An acceptor in a spherical valence band without spin–orbit coupling

The Luttinger parameters are γ₁ = 1 and γ₂ = γ₃ = 0.3. With spin-1 matrices J, in effective atomic units, H = 1.1p² − 0.9(p·J)² − 1/r. Enclose E, the lowest level with total angular momentum F = 1 and even parity, in the 3D continuum.

Bounds are rounded outwards (lower ones down, upper ones up), and each ε up to which W ≥ 0 is proved is rounded down. Gaps and percentages come from the printed numbers.

The bands' inverse masses are 0.4 and 2.2. The kinetic energy is ½p·Gp for a 9×9 matrix G, whose symmetric choice has eigenvalues −0.5 (×3), 1.3 (×5) and 4. The momenta commute, so 0.9iε_abc J_c can be added to G_ab for free, which makes them 0.4 (×8) and 5.8.

The kinetic energy is at least 0.2p², and the sector's lowest Coulomb level has n = 1, so E ≥ −1/(2·0.4·1²) ≥ −1.2500. From above, the trial function e^(−λr) with nℓ = 1s has ⟨H⟩ = 0.5λ² − λ, and λ = 1 gives E ≤ −0.5.

To prove E ≥ ε, show that H − ε has no negative eigenvalue. For a share t of the kinetic energy, write H − ε = [t(p² + λ²)/2 − 1/r] + W. The bracket is diagonal in the Sturmians, which are Coulomb functions with the common exponent λ and ⟨1/r⟩ = 1. Its entries are tλn − 1, with n = radial nodes + ℓ + 1, so only the first few are negative. W is a sum of squares ‖Xψ‖². Projecting each Xψ on a few Sturmians can only lower it, and leaves a finite matrix (Bazley–Fox).

Take t = 0.39, λ = 2.15 and ε = −0.9014, so that W = ½p·(G − 0.39)p + 0.0000125. Drop the last term, which is positive. Let c₁ to c₁₀ be ψ's coefficients on (nℓ) = 1s, 2s, 3s, 3d, 4s, 4d, 5s, 5d, 6s, 6d. The bracket is nonnegative on all others, and on these it gives
  −0.1615c₁² + 0.677c₂² + 1.5155c₃² + 1.5155c₄² + 2.354c₅² + 2.354c₆² + 3.1925c₇² + 3.1925c₈² + 4.031c₉² + 4.031c₁₀².
Projected on n ≤ 5, the term in p·(G − t)p adds
  0.6370(c₁ + (31√2/68)c₂ − (3√3/34)c₃ + 2.353c₄ − (4/17)c₅ + 1.281c₆ − (5√5/34)c₇ + 0.8557c₈ − (5√6/68)c₉ + 0.4192c₁₀)²
  + 0.8968(c₂ + (25√6/93)c₃ − 0.2896c₄ − (8√2/31)c₅ + 1.987c₆ − (5√10/31)c₇ + 1.327c₈ − (5√3/31)c₉ + 0.6503c₁₀)²
  + 1.058(c₃ − (12√5/61)c₄ + (3√3/10)c₅ − 0.3232c₆ − (√15/5)c₇ + 2.016c₈ − (3√2/10)c₉ + 0.9875c₁₀)²
  + 0.09516(c₄ + 0.3921c₆ − 0.04314c₈ − 0.02114c₁₀)²
  + 0.9836(c₅ − (12√10/61)c₆ − (√6/3)c₉ + (8√210/61)c₁₀)²
  + 0.1072(c₆ + 0.4465c₈ − 0.05390c₁₀)²
  + 0.1066(c₈ + (√6/4)c₁₀)²
  + 0.06362(c₁₀)².
The sum has the diagonal 0.476, 1.84, 2.98, 5.42, 3.78, 7.55, 4.13, 9.67, 4.97, 9.21. Eliminating c₁₀ down to c₁ gives the pivots 9.21, 4.45, 8.50, 3.49, 6.83, 2.88, 5.04, 1.93, 1.01, 0.014. With no negative pivots, E ≥ −0.9014.

Now every square is projected on n ≤ N + 1. The upper bound is Rayleigh–Ritz's on n ≤ N, with its own λ, and both are checked in interval arithmetic.
N | functions | λ | t | lower | upper | gap/binding | seconds, given λ
1 | 1 | 2.1 | 0.398 | −0.909 | −0.50 | 0.47 | 0.1
2 | 2 | 2.1 | 0.398 | −0.899 | −0.50 | 0.46 | 0.08
3 | 4 | 2.1 | 0.398 | −0.8796 | −0.846 | 0.039 | 0.09
5 | 8 | 2.1 | 0.396 | −0.8745 | −0.8660 | 0.0098 | 0.1
7 | 12 | 2.1 | 0.39 | −0.8729 | −0.8695 | 0.0039 | 0.1
10 | 18 | 2.1 | 0.39 | −0.87170 | −0.87038 | 0.0015 | 0.1
14 | 26 | 2.1 | 0.39 | −0.87122 | −0.870777 | 5.1e-4 | 0.1
20 | 38 | 2.1 | 0.39 | −0.87101 | −0.870850 | 1.8e-4 | 0.1
28 | 54 | 2.1 | 0.39 | −0.870921 | −0.8708634 | 6.6e-5 | 0.2
40 | 78 | 2.1 | 0.39 | −0.870887 | −0.8708661 | 2.4e-5 | 0.2
56 | 110 | 2.1 | 0.39 | −0.8708743 | −0.8708665 | 9.0e-6 | 0.4
80 | 158 | 2.1 | 0.39 | −0.8708694 | −0.8708666 | 3.2e-6 | 0.8
The binding energy obeys 0.8708666 ≤ −E ≤ 0.8708694, and relative gaps use its lower end. The earlier lower bounds fall short of the best upper one by 44% (heaviest mass) and 3.5% (the worked projection).

At N = 40 and λ = 2.1, a small t leaves more Sturmians with tλn < 1, and a large t makes W ≥ 0 fail sooner:
t | 1/(tλ) | W ≥ 0 is proved up to ε = | lower
0.04 | 11.9 | −0.0882 | −0.8719
0.1 | 4.76 | −0.2205 | −0.87115
0.2 | 2.38 | −0.4410 | −0.87098
0.39 | 1.22 | −0.8600 | −0.870887

The best Ritz function's moments (uncertified), with the first trial's in brackets, are ⟨1/r⟩ ≈ 1.74 (1.00), ⟨r⟩ ≈ 0.921 (1.50) and ⟨p²⟩ ≈ 3.93 (1.00). The weights of ℓ = 0 and 2 are 0.8512 and 0.1488.

Other levels, bounded the same way:
sector | level | lower | upper | level − E ≥ | ≤
F = 2, odd | 1 | −0.21772 | −0.21770 | 0.65314 | 0.65317
F = 3, even | 1 | −0.10045 | −0.10044 | 0.77041 | 0.77043

Varying a factor on γ₂ and γ₃:
factor | binding at least | at most
0.3 | 0.52621 | 0.52623
0.6 | 0.60654 | 0.60657
0.9 | 0.77624 | 0.77628
1 | 0.87086 | 0.87087